Magnetization steps of spins 1/2 on a pentagonal prism with all its sides capped

All 15 sites have spin s = 1/2. H = Σ J Sᵢ·Sⱼ over 35 bonds:
J = 1 on the path 1–2–…–5, the path 6–7–…–10, 1–5, 1–6, 1–11, 1–15, 2–7, 2–11, 2–12, 3–8, 3–12, 3–13, 4–9, 4–13, 4–14, 5–10, 5–14, 5–15, 6–10, 6–11, 6–15, 7–11, 7–12, 8–12, 8–13, 9–13, 9–14, 10–14, 10–15
Bound the lowest energy E(S) of each total spin. With M the total Sᶻ, which M are provably the ground state's in H − hM?

Bounds on E(S) are rounded outwards (lower ones down, upper ones up), and the largest ε is rounded up. Gaps, steps and percentages come from the printed numbers.

The polarized state has E(15/2) = 35×0.25 = 8.75. A magnon Σ uᵢS⁻ᵢ lowers this by ε if εuᵢ = Σⱼ J sⱼ(uᵢ − uⱼ). Here Σⱼ J sⱼ is 2.5 on {1…10} and 2 on {11…15}, which leads to ε(ε − 2)(ε − 3)⁵(ε² − (5/2)ε + 5/4)²(ε² − (13/2)ε + 41/4)² = 0. The largest ε is the top root of ε² − (13/2)ε + 41/4, just under 3.8091 (2-fold). Magnons are bosons whose hard cores and SᶻSᶻ repulsion (J > 0) only raise the energy, so E(15/2 − k) ≥ 8.75 − 3.8091k, and ε is the saturation field.

For S = 7/2, split H − (7/2)M into solvable pieces and their symmetry images, whose minima add up to a lower bound. S(A) sums the spins on the sites A, and a ⊗ b → c gives the sizes of two spins and of their sum. M′ is a piece's own M:
  (3/8) S(1,2,11)² − (9/8)M′ is least at spin 1/2: (3/8)×(3/4) − (9/8)×(1/2) = −9/32 [10 images]
  (1/8) S(1,6,11)² − (3/8)M′ is least at spin 1/2: (1/8)×(3/4) − (3/8)×(1/2) = −3/32 [10 images]
  (1/4) S(1,7)·S(2,6) − (1/4)M′ is least at 1 ⊗ 1 → 0: (1/4)×(−2) − (1/4)×0 = −1/2; likewise S(1,10)·S(5,6), S(2,8)·S(3,7), S(3,9)·S(4,8) and S(4,10)·S(5,9)
Bonds in several pieces get their full J: 3/4 + 1/4 = 1 on 1–2, 1–11; 4×1/4 = 1 on 1–6 (and bonds equivalent by symmetry). The pieces' fields total 2×9/8 + 2×3/8 + 2×1/4 = 7/2 on 1…10; 2×9/8 + 2×3/8 = 3 on 11…15. The field missing on single spins costs at most 5×(1/2)×(1/2) = 5/4. Subtract the squares' s(s+1) terms, 45/4. The sum is −10×9/32 − 10×3/32 − 5×1/2 − 5/4 − 45/4 = −75/4, so at M = S, E(S) ≥ −75/4 + (7/2)S.

A moment bound minimizes ⟨H⟩ requiring only ⟨O†O⟩ ≥ 0 for spin polynomials O of a given degree (at degree 3, scalars and vectors on connected sites), and that S² acts as S(S+1) in the moments used. From degree 2 it also uses two facts about a sector's lowest state: ⟨[H, Sᵢ·Sⱼ×Sₖ]⟩ = 0, and ⟨[O, [H, O]]⟩ ≥ 0 for O = Σ c Sᵢ·Sⱼ. At S = 7/2 the sizes are 10 (<0.1 s), 251 (0.4 s) and 1719 (4 s) moments. Certified bounds on E(S), with the pieces retuned for each S:
S | multiplets | magnons ≥ | pieces ≥ | degree 1 ≥ | degree 2 ≥ | degree 3 ≥ | trial ≤
13/2 | 14 | 4.940 | 4.750 | −3.249 | 4.866 | 4.940 | 4.941
11/2 | 90 | 1.131 | 0.750 | −6.198 | 1.189 | 1.339 | 1.476
9/2 | 350 | −2.678 | −3.000 | −8.584 | −1.885 | −1.703 | −1.470
7/2 | 910 | −6.487 | −6.500 | −10.408 | −4.308 | −4.146 | −3.920
5/2 | 1638 | −10.296 | −9.584 | −11.666 | −6.090 | −5.930 | −5.815
3/2 | 2002 | −14.105 | −9.584 | −12.355 | −7.186 | −6.929 | −6.646
1/2 | 1430 | −17.914 | −9.584 | −12.447 | −7.673 | −7.401 | −7.175

Relative to the spectrum's width, about 8.75 + 7.175 = 15.925, the worst gaps to the trial energies are 67% for magnons (at S = 1/2), 24% for pieces (at S = 5/2), 51% for degree 1 (at S = 13/2), 3.4% for degree 2 (at S = 3/2) and 1.8% for degree 3 (at S = 3/2).

M = S is lowest wherever its trial energy − hS is below the lower bound − hS′ of every other spin S′. That proves these steps below saturation:
  M = 1/2 between h = 0 and −6.929 + 7.175 = 0.246
  M = 5/2 between h = −5.815 + 6.929 = 1.114 and −4.146 + 5.815 = 1.669
  M = 7/2 between h = −3.92 + 5.93 = 2.01 and −1.703 + 3.92 = 2.217
  M = 9/2 between h = −1.47 + 4.146 = 2.676 and 1.339 + 1.47 = 2.809
  M = 11/2 between h = 1.476 + 1.703 = 3.179 and 4.94 − 1.476 = 3.464
  M = 13/2 between h = 4.941 − 1.339 = 3.602 and 8.75 − 4.941 = 3.809
The widest of these, at 1/3 of the full M, spans 15% of the saturation field. The table leaves M = 3/2 undecided.